Ground-state bootstrap of coupled anharmonic modes

On the whole of ℝ², with ħ = 1, H = 0.5p_x² + 0.25p_y² + V and
  V = x² + 0.1x⁴ + 0.5y⁴ + 0.1x²y.
Bound the ground energy E₀ on both sides.

Bounds, including derived ones, are rounded outwards (lower ones down, upper ones up). Widths, growth factors and percentages come from the printed numbers, and keep two significant digits.

The ground state is invariant under x → −x. The partial derivatives of V are
  V_x = 0.4x³ + 0.2xy + 2x
  V_y = 2y³ + 0.1x²
Stationarity, ⟨[H, O]⟩ = 0, gives
  O = xp_x: ⟨p_x²⟩ = 0.4⟨x⁴⟩ + 0.2⟨x²y⟩ + 2⟨x²⟩
  O = yp_y: ⟨p_y²⟩ = 4⟨y⁴⟩ + 0.2⟨x²y⟩
  O = p_y: 2⟨y³⟩ + 0.1⟨x²⟩ = 0
So E₀ = ⟨ε⟩, with ε = 0.3x⁴ + 1.5y⁴ + 0.25x²y + 2x².

Every state has ⟨O†O⟩ ≥ 0, and the ground state also has ⟨O†[H, O]⟩ ≥ 0, as O cannot lower its energy. For O = ∂_x + W, with a polynomial W, these are ⟨P⟩ ≥ 0 and ⟨N⟩ ≥ 0, where
  P = xV_x + W² − W_x, N = ½V_xx − 2WV_x + 0.5W_x² + 0.25W_y², and likewise in the other variables, with their own ⟨p²⟩ from above as the first term of P.

From below:
  O = ∂_x + 1.5x: P₁ = 0.4x⁴ + 0.2x²y + 4.25x² − 1.5
  O = ∂_y + 1.3y + 0.2x²: P₂ = 0.04x⁴ + 4y⁴ + 0.72x²y + 1.69y² − 1.3
  ε − 0.5P₁ − 0.25P₂ = 0.09x⁴ + 0.5y⁴ − 0.03x²y − 0.125x² − 0.4225y² + 1.075
This equals 0.923 + Σ vᵀGv, where the positive pivots of G's Gaussian elimination show that it is a sum of squares:
  v = (y², x², 1), G = [0.5, −0.0115, −0.21125; −0.0115, 0.09, −0.0675; −0.21125, −0.0675, 0.152], pivots ≈ 0.50, 0.090, 0.0044
  v = (xy, x), G = [0.023, −0.015; −0.015, 0.01], pivots ≈ 0.023, 2.2×10⁻⁴
Hence E₀ ≥ 0.923.

From above:
  O = ∂_x + 1.6x: N₃ = −1.28x⁴ − 0.64x²y − 5.8x² + 0.1y + 2.28
  O = ∂_y + 2.6y: N₄ = −10.4y⁴ − 0.52x²y + 3y² + 1.69
  −ε − 0.33N₃ − 0.19N₄ + 0.01V_y = 0.1224x⁴ + 0.476y⁴ + 0.06x²y + 0.02y³ − 0.085x² − 0.57y² − 0.033y − 1.0735
This equals −1.27 + vᵀGv:
  v = (y², x², y, 1), G = [0.476, 0, 0.01, −0.29; 0, 0.1224, 0.03, −0.0425; 0.01, 0.03, 0.01, −0.0165; −0.29, −0.0425, −0.0165, 0.1965], pivots ≈ 0.48, 0.12, 0.0024, 0.0051
Hence E₀ ≤ 1.27.

Give weight 1 to x and y and weight 2 to each momentum. Both conditions, for all O up to a total weight, and stationarity, for products of two such O, form a semidefinite program in the moments. Its least and greatest ⟨H⟩ bound E₀, and its duals are checked exactly. The width between the bounds is relative to the zero-point energy, E₀ − min V ≈ 1.07.

constraints | free moments | lower | upper | width | seconds
⟨V⟩ with position moments only | 8 | −0.0001 | none | — | 0.02
weight 2, without ⟨O†[H, O]⟩ ≥ 0 | 7 | 0.955 | none | — | 0.03
weight 2 (8 operators) | 10 | 0.955 | 1.262 | 0.29 | 0.04
weight 3 (16 operators) | 20 | 1.0733 | 1.087 | 0.013 | 0.07
weight 4 (30 operators) | 30 | 1.0744045 | 1.07462 | 2.0×10⁻⁴ | 0.2
weight 5 (50 operators) | 48 | 1.07440909 | 1.07440940 | 2.9×10⁻⁷ | 0.6

Trial states give E₀ ≤ 1.07456 (Hartree product) and E₀ ≤ 1.07440911 (44 oscillator states a variable). The bootstrap's upper bound passes the first at weight 5.

With constraints left out at weight 4, each bound's distance from the opposite end of the best interval, [1.07440909, 1.07440911], grows by the factor in brackets:

restriction | lower | upper
momenta appear in no product | 1.0718 (×570) | 1.258 (×870)
no O above weight 2 mixes variables | 1.0744035 (×1.2) | 1.07466 (×1.2)
⟨O†[H, O]⟩ ≥ 0 only to weight 3, stationarity kept | 1.0733 (×240) | 1.087 (×60)
⟨O†O⟩ only to weight 3 | 1.0734 (×220) | 1.0785 (×19)
no O of weight 4 acts on x | 1.074387 (×4.8) | 1.07517 (×3.6)

The same constraints bound other means. The further columns are uncertified.

mean of | certified at weight 4 | a loose optimum at weight 2, without ⟨O†[H, O]⟩ ≥ 0 | Hartree product state
y | [−0.02185, −0.02133] | −0.014 | −0.022
x² | [0.32466, 0.32468] | 0.3423 | 0.32
y² | [0.28697, 0.28783] | 0.40 | 0.29
x²y² | [0.09330, 0.09361] | 0.14 | 0.093
x⁴ | [0.30888, 0.30894] | 0.1171 | 0.31
p_x² | [0.77091, 0.77094] | 0.73 | 0.77

The loose optimum has ⟨x⁴⟩/⟨x²⟩² = 1.00, as if |x| took a single value, while the true ratio is in [2.930, 2.932]. O = x − 0.05xy − 0.02x³ has zero mean, ⟨O[H, O]⟩ ≤ 0.4828 and ⟨O²⟩ ≥ 0.3136, so E₁ − E₀ ≤ 1.540 (diagonalization gives 0.863). A Gaussian with variances 0.32 and 0.28, centred at (0, −0.02), gives E₀ ≤ 1.08186, above the best upper bound by 0.70% of the zero-point energy.